Where the heavier nuclei go in HeH₄⁵⁺ as a piece of the body-centred cubic lattice

Sites 1–5 are fixed at (0,0,2), (1,1,1), (2,2,0), (2,2,2) and (3,3,3), in units of 1.6/√3. Arrangement I has He on 1; II has He on 2; III has He on 3; IV has He on 4; V has He on 5. The other sites hold protons. An electron in ℝ³ has H = −½Δ − Σ Zᵢ/rᵢ in atomic units, Zᵢ being the 5 charges and rᵢ its distances to them. How do I, II, III, IV and V rank by the ground energy E, and by E + U with the nuclear repulsion U?

Bounds are rounded outwards (lower ones down, upper ones up). Differences and the percentage come from the printed bounds.

First, each one's point group, its repulsion, and the upper bound from an atomic orbital exp(−Zᵢrᵢ) on the best site:
I (Cs): U = 5/1.6 + 1/√(10.24/3) + 2/√(20.48/3) + 1/√(28.16/3) + 3/3.2 + 2/√(48.64/3) is in [6.19232, 6.19233]. Site 1 feels the potential 1/1.6 + 1/2.61 + 1/3.2 + 1/4.03 ≈ 1.57, and gives E ≤ −3.56.
II (Cs): U = 7/1.6 + 1/√(10.24/3) + 1/√(20.48/3) + 1/√(28.16/3) + 3/3.2 + 1/√(48.64/3) is in [6.81124, 6.81125]. Site 2 feels the potential 3/1.6 + 1/3.2 ≈ 2.19, and gives E ≤ −4.17.
III (Cs): U = 5/1.6 + 2/√(10.24/3) + 1/√(20.48/3) + 2/√(28.16/3) + 3/3.2 + 1/√(48.64/3) is in [6.42890, 6.42891]. Site 3 feels the potential 1/1.6 + 1/1.85 + 1/3.06 + 1/3.2 ≈ 1.80, and gives E ≤ −3.79.
IV (Cs): U = 6/1.6 + 2/√(10.24/3) + 2/√(20.48/3) + 1/√(28.16/3) + 2/3.2 + 1/√(48.64/3) is in [6.79774, 6.79775]. Site 4 feels the potential 2/1.6 + 1/1.85 + 1/2.61 ≈ 2.17, and gives E ≤ −4.16.
V (Cs): U = 5/1.6 + 1/√(10.24/3) + 1/√(20.48/3) + 2/√(28.16/3) + 3/3.2 + 2/√(48.64/3) is in [6.13598, 6.13599]. Site 5 feels the potential 1/1.6 + 1/3.06 + 1/3.2 + 1/4.03 ≈ 1.51, and gives E ≤ −3.50.

By Lieb's monotonicity theorem, E can't fall if none of the 10 distances shrinks. No matching of equal nuclei does that for any two of I, II, III, IV and V.

Write E = −k²/2. Relative to −½Δ + k²/2, each k/rᵢ has the eigenvalue 1/n on the nth shell of Sturmians (hydrogen orbitals with exponent k) about its site. Raising these to 1/(N+1) past shell N can only strengthen the attraction, and dropping them only weaken it, so finite matrices enclose E (Birman–Schwinger). The table has these enclosures, and how many of the 10 pairs they order.
N | I | II | III | IV | V | by E | by E+U | time
2 | [−5.58, −2.46] | [−5.61, −2.84] | [−5.58, −2.64] | [−5.60, −2.77] | [−5.58, −2.41] | 0 | 0 | 0.2 s
4 | [−4.15, −3.21] | [−4.49, −3.80] | [−4.27, −3.45] | [−4.44, −3.80] | [−4.13, −3.14] | 0 | 0 | 0.2 s
6 | [−3.83, −3.48] | [−4.31, −4.08] | [−4.03, −3.76] | [−4.28, −4.09] | [−3.78, −3.42] | 6 | 0 | 0.4 s
8 | [−3.75, −3.58] | [−4.27, −4.16] | [−3.97, −3.84] | [−4.240, −4.152] | [−3.69, −3.51] | 8 | 0 | 1.1 s
11 | [−3.705, −3.634] | [−4.242, −4.198] | [−3.938, −3.884] | [−4.221, −4.182] | [−3.645, −3.569] | 8 | 6 | 7.0 s

N = 11 leaves open I/V, II/IV in E, and I/III, I/V, II/IV, III/V in E + U. The ground state is invariant under its point group, and the same shells give a floor ρ under the second invariant level. So an invariant Gaussian trial function with variance σ² has Temple's E ≥ ⟨H⟩ − σ²/(ρ − ⟨H⟩).
I: 410 functions (15 s) give E ≤ ⟨H⟩ ≤ −3.676324 and σ² ≤ 9.87×10⁻⁵; with ρ = −3.1, E(I) ≥ −3.676324 − 9.87×10⁻⁵/0.576324 ≥ −3.67650.
II: 410 functions (15 s) give E ≤ ⟨H⟩ ≤ −4.225300 and σ² ≤ 0.000154; with ρ = −2.95, E(II) ≥ −4.225300 − 0.000154/1.2753 ≥ −4.22543.
III: 410 functions (16 s) give E ≤ ⟨H⟩ ≤ −3.916566 and σ² ≤ 0.000116; with ρ = −3.03, E(III) ≥ −3.916566 − 0.000116/0.886566 ≥ −3.91670.
IV: 410 functions (19 s) give E ≤ ⟨H⟩ ≤ −4.205363 and σ² ≤ 0.000152; with ρ = −3.01, E(IV) ≥ −4.205363 − 0.000152/1.195363 ≥ −4.20550.
V: 410 functions (17 s) give E ≤ ⟨H⟩ ≤ −3.614322 and σ² ≤ 0.000103; with ρ = −3.11, E(V) ≥ −3.614322 − 0.000103/0.504322 ≥ −3.61453.

With the best bounds above, the differences in E are IV − II in [0.01980, 0.02007], III − IV in [0.28866, 0.28894], I − III in [0.24006, 0.24038] and V − I in [0.06179, 0.06218]. So II < IV < III < I < V. The widest enclosure is 0.034% of the least difference between II and V, 0.61077. The differences in E + U are I − III in [0.00347, 0.00381], V − I in [0.00544, 0.00585], II − V in [0.06414, 0.06450] and IV − II in [0.00629, 0.00658]. So III < I < V < II < IV. I beats V, II beats IV, III beats I and III beats V in spite of more repulsion.